Li²⁺ in a 120° wedge of a ball: Temple and Lehmann bounds

In atomic units, H = −½∇² − 3/r acts in the 3D continuum region r < 1, 0 < φ < 2π/3, with ψ = 0 at r = 1 and ψ = 0 on the flat part of the boundary. The wave function is regular at r = 0. Enclose E, the second level with the angular factor (sin θ)^(3/2) sin(3φ/2). Levels are counted within that sector.

Bounds, including intermediate ones, are rounded outwards (lower ones down, upper ones up). Gaps and percentages come from the printed numbers.

If E < ρ ≤ E₃, the third level, then (H − E)(H − ρ) ≥ 0. That gives Temple's E ≥ ⟨H⟩ − variance/(ρ − ⟨H⟩) whenever ⟨H⟩ < ρ. Removing the wall at r = 1 lowers every level, to the Coulomb level n = 3/2 + 3 = 9/2, so E₃ ≥ −3²/(2·4.5²) ≥ −0.2223. A share 0.1 of the kinetic energy holds −3/r above its level n = 5/2, −0.72/0.1. The other 0.9 sees the empty cavity, whose third level exceeds 67.51, so E₃ ≥ 0.9·67.51 − 0.72/0.1 ≥ 53.55. The tangent 3/r ≤ (15/32)/r² + 24/5 turns the empty cavity's Bessel order 2 into 7/4. That function's third positive zero exceeds 11.263, so E₃ ≥ 11.263²/2 − 24/5 ≥ 58.62. Rounding down, take ρ = 58.

The angular factor is an eigenfunction of the angular Laplacian with eigenvalue −15/4. Put r = x and write the radial function as r^(3/2) f(x). On 0 < x < 1,
  Hf = [−x f″ − 5f′ − 6f]/(2x).
The measure is x⁵ dx, and f needs f(1) = 0. The first three basis functions are
  f₁ = 1 − x,  Hf₁ = −(1/2)/x + 3
  f₂ = x − x²,  Hf₂ = −(5/2)/x + 3 + 3x
  f₃ = x² − x³,  Hf₃ = −6 + (15/2)x + 3x²
i, j | ⟨fᵢ, fⱼ⟩ | ⟨fᵢ, Hfⱼ⟩ | ⟨Hfᵢ, Hfⱼ⟩
1, 1 | 1/168 | 23/420 | 77/80
1, 2 | 1/252 | 1/24 | 587/560
2, 2 | 1/360 | 1/28 | 141/112
1, 3 | 1/360 | 11/336 | 11/10
2, 3 | 1/495 | 17/560 | 155/112
3, 3 | 1/660 | 3/110 | 1763/1120

The 2×2 secular equation 5ε² − 216ε + 1395 = 0 has roots 7.9048 and 35.296 (rounded up), so E ≤ 35.296. Lehmann's vector, which maximizes the Temple bound, is near
  f = 2f₁ − f₂ = 2 − 3x + x²,
  Hf = (3/2)/x + 3 − 3x,
with ⟨H⟩ = 74/9 ≈ 8.222 and variance 17.90. Subtracting 17.90/49.78 ≈ 0.360 gives E ≥ 7.862.
The 3×3 secular equation 14ε³ − 1638ε² + 44649ε − 257499 = 0 has roots 7.9046, 29.081 and 80.016 (rounded up), so E ≤ 29.081. Lehmann's vector is near
  f = 19f₁ − 48f₂ + 27f₃ = 19 − 67x + 75x² − 27x³,
  Hf = (221/2)/x − 249 + (117/2)x + 81x²,
with ⟨H⟩ = 7763/267 ≈ 29.075 and variance 22.32. Subtracting 22.32/28.93 ≈ 0.772 gives E ≥ 28.303.

More polynomials close the gap, which is given relative to Δ = E₃ − E ≈ 31.2:
functions | Ritz upper | Temple with Ritz's vector | Lehmann lower | gap/Δ | seconds
2 | 36 | −11 | 7 | 0.93 | 0.002
3 | 29.09 | 28.30 | 28.32 | 0.025 | 0.003
4 | 28.95 | 27.54 | 28.47 | 0.015 | 0.003
5 | 28.8282 | 28.8193 | 28.8222 | 1.9e-4 | 0.005
7 | 28.827324 | 28.827290 | 28.827306 | 5.8e-7 | 0.009
9 | 28.827322214 | 28.827322149 | 28.827322193 | 6.7e-10 | 0.01

The lower bound that each floor gives, with three functions (the last is min Hψ/ψ for a polynomial with two nodes):
floor | ρ | Lehmann
free atom | −0.2223 | no bound
shared kinetic energy | 53.55 | 28.184
inverse-square tangent | 58.62 | 28.338
local energy | 60 | 28.372
At ρ = 58, raising the lower bound from 28.32 to 28.827322193 closes 66% of the 3-function gap.

Local-energy bounds on the same level with ∂ψ/∂r = −σψ at r = 1:
σ | lower | upper
0 | 15.934 | 15.935
1 | 17.049 | 17.050
10 | 23.543 | 23.544
∞ (ψ = 0) | 28.827 | 28.828